Boundary terms in a cluster bound for the Hubbard model on the zigzag ladder at n = 5/6

Spin-½ electrons move on an infinite one-dimensional lattice. The bonds are of two types:
  α (first neighbours): j–(j+1), with t = 1
  β (second neighbours): j–(j+2), with t = −1
Each site has four bonds.

  H = −Σ_bonds t T_ij + Σ_sites U d_i,

with T_ij = Σ_σ (c†_iσ c_jσ + h.c.), n_i = n_i↑ + n_i↓ and d_i = n_i↑ n_i↓. Here U = 1. There are n = 5/6 electrons per site, and e is the ground-state energy per site.

Take 6 consecutive sites, numbered 1 to 6. Which equalities between the means of equivalent operators raise its lower bound on e most, once the weights of H's own terms are optimized?

Bounds are rounded outwards (lower ones down, upper ones up). Gaps and percentages come from the printed numbers.

Averaging a ground state over the lattice's symmetries keeps its energy and gives equivalent terms equal means. So if a cluster operator h has the same total coefficient, for each type of term, as one cell of H − μ Σ n_i, then e − (5/6)μ = ⟨h⟩, which is at least the lowest level λ of h over all sectors of particle number and Sᶻ. Each bound has its own best μ, and a cluster's means refer to a mixture of the lowest states of h with the right density. The cluster has the bonds α 12 23 34 45 56, β 13 24 35 46. Equal weights give
  h = −0.2(T_12 + T_23 + T_34 + T_45 + T_56) + 0.25(T_13 + T_24 + T_35 + T_46) + (1/6)(d_1 + d_2 + d_3 + d_4 + d_5 + d_6) − μ[(1/6)(n_1 + n_2 + n_3 + n_4 + n_5 + n_6)],
and e ≥ −1.5749 at μ ≈ −0.32. The largest sector has 400 states. Some of the means that should agree are (uncertified)
  d_1 0.088, d_2 0.127, d_3 0.198;
  T_12 0.668, T_23 0.372, T_34 0.154;
  T_13 −1.126, T_24 −1.407;
  n_1 0.779, n_2 0.783, n_3 0.938.
The optimized weights, at μ = −0.3, round to
  h = −0.24(T_12 + T_56)/2 − 0.48(T_23 + T_45)/2 − 0.28 T_34 + 0.52(T_13 + T_46)/2 + 0.48(T_24 + T_35)/2 + 0.23(d_2 + d_5)/2 + 0.77(d_3 + d_4)/2 + 0.2(n_1 + n_6)/2 − 0.08(n_2 + n_5)/2 + 0.18(n_3 + n_4)/2.
With 0, 1, 2, … electrons the lowest levels are about 0.00, −0.36, −0.72, −1.00, −1.259, −1.258, −1.254, −1.246, −1.20, −0.85, −0.48, 0.51, 1.60. The proved minimum gives e ≥ −1.2594 − 0.3 × 5/6 = −1.5094. A separate certificate, not shown, has less rounded coefficients, and its own minimum over all particle numbers gives −1.5065.

Upper bounds come from trial states. Uncorrelated sites, filled at random so as to minimize just the on-site terms, have energy 0. A Hartree–Fock state with no appreciable local spins and about equal densities on all sites gives e ≤ −1.3004. Matrix-product states of bond dimension 16, 40 and 100 give e ≤ −1.2284, −1.2763 and −1.2937. A gap is the distance from a lower bound to −1.3004, relative to the energy 1.3004 gained over the uncorrelated sites.

If operators F and G are equivalent in the lattice, a multiple of F − G may be added to h, and the best one forces ⟨F⟩ = ⟨G⟩. Below, operators are averaged over the permutations generated by (1 6)(2 5)(3 4). We write S_i for the spin at i, X_ij = Σ_σ (c†_iσ c_jσ + h.c.) n_i,−σ, Y_ij = Σ_σ (c†_iσ c_jσ + h.c.)(n_i,−σ − n_j,−σ)² and R_kij = c†_k↑ c†_k↓ (c_i↓ c_j↑ + c_j↓ c_i↑) + h.c. For the five types of operator whose means disagree most, among simple ones on up to three orbitals, imposing just the most violated relation gives
  T_14 − T_25, with mean 0.694: e ≥ −1.4233;
  n_3 T_14 − n_3 T_25, with mean 0.580: e ≥ −1.4298;
  n_2 T_36 − n_1 T_25, with mean 0.578: e ≥ −1.4551;
  Y_14 − Y_25, with mean 0.577: e ≥ −1.4466;
  X_36 − X_25, with mean 0.278: e ≥ −1.4629.
Each step below makes such trials and keeps the best, reoptimizing all coefficients.
step | F | G | ⟨F⟩, ⟨G⟩ before | both after | lower bound | its rise as a share of the starting gap
1 | T_14 | T_25 | −0.581, −1.275 | −0.674 | −1.4233 | 40%
2 | X_21 | X_23 | 0.285, 0.065 | 0.119 | −1.4207 | 1.3%
3 | n_2 S_1·S_4 | n_3 S_2·S_5 | −0.018, −0.133 | −0.021 | −1.4197 | 0.5%
4 | n_3 T_56 | n_2 T_45 | 0.246, 0.162 | 0.232 | −1.4191 | 0.3%
5 | X_34 | X_23 | 0.188, 0.142 | 0.175 | −1.4166 | 1.2%
6 | R_312 | R_123 | −0.105, −0.161 | −0.107 | −1.4161 | 0.2%
7 | n_2 T_13 | n_3 T_24 | −0.926, −0.965 | −0.958 | −1.4158 | 0.1%
8 | R_246 | R_135 | −0.058, −0.092 | −0.075 | −1.4156 | 0.1%
9 | R_312 | R_234 | −0.111, −0.134 | −0.120 | −1.4153 | 0.1%
10 | R_134 | R_356 | 0.202, 0.170 | 0.183 | −1.4151 | 0.1%
11 | R_125 | R_236 | 0.076, 0.021 | 0.029 | −1.4149 | 0.1%
12 | n_1 T_24 | n_2 T_35 | −0.785, −0.823 | −0.824 | −1.4149 | 0%

Optimizing the weights of H's terms imposes 7 relations and gives −1.5065. Whole families, with P_ij = c†_i↑ c†_i↓ c_j↓ c_j↑ + h.c. and S_ij = ½ c†_i σ c_j + h.c. (σ being the Pauli matrices), add to that:
family | more relations | lower bound | share of that gap closed
+ T_ij | 1 | −1.4233 | 40%
+ n_k T_ij | 14 | −1.4247 | 40%
+ S_k·S_ij | 14 | −1.4408 | 32%
+ Y_ij | 4 | −1.4456 | 30%
+ X_ij | 10 | −1.4493 | 28%
+ d_k T_ij | 14 | −1.4538 | 26%
+ R_kij | 14 | −1.4547 | 25%
+ n_k S_i·S_j | 14 | −1.4622 | 21%
+ S_i·S_j | 4 | −1.4629 | 21%
+ d_k S_i·S_j | 14 | −1.4776 | 14%
+ P_ij | 4 | −1.4787 | 13%
+ n_i n_j | 4 | −1.4854 | 10%
+ n_k n_i n_j | 4 | −1.4904 | 7.8%
+ n_i d_j | 10 | −1.4939 | 6.1%
+ d_i d_j | 4 | −1.5054 | 0.5%
+ the families on up to two orbitals together | 41 | −1.4148 | 44%
+ the families on up to three orbitals together | 129 | −1.4137 | 45%
The first eight families' largest mismatches at the optimized weights are T_14 −0.581 against T_25 −1.275; n_3 T_14 −0.359 against n_3 T_25 −0.939; S_1·S_34 −0.144 against S_2·S_45 −0.332; Y_14 −0.306 against Y_25 −0.883; X_36 −0.247 against X_25 −0.525; d_2 T_36 −0.092 against d_1 T_25 −0.191; R_245 0.351 against R_356 0.148; n_2 S_3·S_6 −0.031 against n_1 S_2·S_5 −0.166.
The last row took 12 s from a warm start, and the twelve chosen relations reach 99% of its gain over their starting point.

The gap 0.1133 of the best bound splits among the terms of H by the difference of their uncertified means:
term | coefficient per site | mean in the bound | in the best trial state | part of the gap
d_i | 1 | 0.14187 | 0.17361 | 0.032
T_ij on α bonds | −1 | 0.47472 | 0.48876 | −0.014
T_ij on β bonds | 1 | −1.08082 | −0.98534 | 0.095

Result: −1.4137 ≤ e ≤ −1.3004, a gap of 8.7%. The lower bound comes from adding the families on up to three orbitals together, by a separate certificate that is not shown.